Five impenetrable particles of unequal masses

Point particles of masses 2, 6, 1, 6 and 2 keep that order in a hard box of length 1. H = −Σ(1/mᵢ)∂ᵢ², and ψ vanishes at every contact, so this is a billiard in a 5-simplex. Bound its ground energy E, in units of π².

Bounds are rounded outwards (lower ones down, upper ones up). Percentages come from the printed bounds.

Equal masses m are free fermions with E = 55/m, and adding mass lowers E, so 55/6 ≤ E ≤ 55.

Let s₀, …, s₅ be the gaps. Their product φ is positive, and its local energy Hφ/φ, whose minimum is a lower bound (Barta), is 1/(s₀s₁) + 1/(3s₁s₂) + 2/(s₂s₃) + 1/(3s₃s₄) + 1/(s₄s₅). Apply AM–GM with the weights (7, 2, 8, 2, 7)/26. The resulting monomial is least at s = (7, 9, 10, 10, 9, 7)/52, so π²E ≥ 8×26³/(7¹⁴·8⁸·9¹⁸·10²⁰·12⁴·14¹⁴)^(1/26), or E ≥ 16.13.

Dropping the kinetic energy of every (k + 1)-th particle turns it into a wall that may stand anywhere. A block between walls costs e/length², and by Hölder the blocks together cost at least (Σ∛e)³. Unequal blocks are triangles and tetrahedra, certified by finite elements. Their e and all cube roots are rounded down.

k | frozen particles | blocks' masses and e | cost
1 | 1, 3, 5 | (6) 1/6; (6) 1/6 | (0.550 + 0.550)³ ≥ 1.331
1 | 2, 4 | (2) 1/2; (1) 1; (2) 1/2 | (0.793 + 1 + 0.793)³ ≥ 17.29
2 | 1, 4 | (6, 1) 2.475; (2) 1/2 | (1.352 + 0.793)³ ≥ 9.869
2 | 2, 5 | (2) 1/2; (1, 6) 2.475 | (0.793 + 1.352)³ ≥ 9.869
2 | 3 | (2, 6) 1.555; (6, 2) 1.555 | (1.158 + 1.158)³ ≥ 12.42
3 | 1, 5 | (6, 1, 6) 4.941 | (1.703)³ ≥ 4.939
3 | 2 | (2) 1/2; (1, 6, 2) 7.398 | (0.793 + 1.948)³ ≥ 20.59
3 | 3 | (2, 6) 1.555; (6, 2) 1.555 | (1.158 + 1.158)³ ≥ 12.42
3 | 4 | (2, 6, 1) 7.398; (2) 1/2 | (1.948 + 0.793)³ ≥ 20.59

Each particle moves in k of its k + 1 rows, so E ≥ 1.331 + 17.29 ≥ 18.62, E ≥ (9.869 + 9.869 + 12.42)/2 ≥ 16.07 and E ≥ (4.939 + 20.59 + 12.42 + 20.59)/3 ≥ 19.51. From above, try Πsᵃ, with a power a for each gap.

gap | adjacent Σ1/m | a | Σ(1/m)/(2a − 1) | mean s
s₀ | 1/2 | 5/4 | 1/3 | 3.5/22 = 0.159
s₁ | 1/2 + 1/6 = 2/3 | 5/4 | 4/9 | 3.5/22 = 0.159
s₂ | 1/6 + 1 = 7/6 | 3/2 | 7/12 | 4/22 = 0.182
s₃ | 1 + 1/6 = 7/6 | 3/2 | 7/12 | 4/22 = 0.182
s₄ | 1/6 + 1/2 = 2/3 | 5/4 | 4/9 | 3.5/22 = 0.159
s₅ | 1/2 | 5/4 | 1/3 | 3.5/22 = 0.159

With Σ(2a + 1) = 22 and the fourth column's sum, Dirichlet's integral gives π²E ≤ 21×20×(49/18)/4. A polynomial factor improves on it:

degree | terms | E ≤ | excess over 20.59 | time
0 | 1 | 28.97 | 41% | 5 ms
1 | 6 | 28.50 | 38% | 5 ms
2 | 21 | 25.91 | 26% | 5 ms
3 | 56 | 25.31 | 23% | 8 ms

So 20.59 ≤ E ≤ 25.31, where the lower bound is the cost of freezing particle 2, since each row is a bound by itself. The last trial state has the mean gaps (0.145, 0.160, 0.195, 0.195, 0.160, 0.145).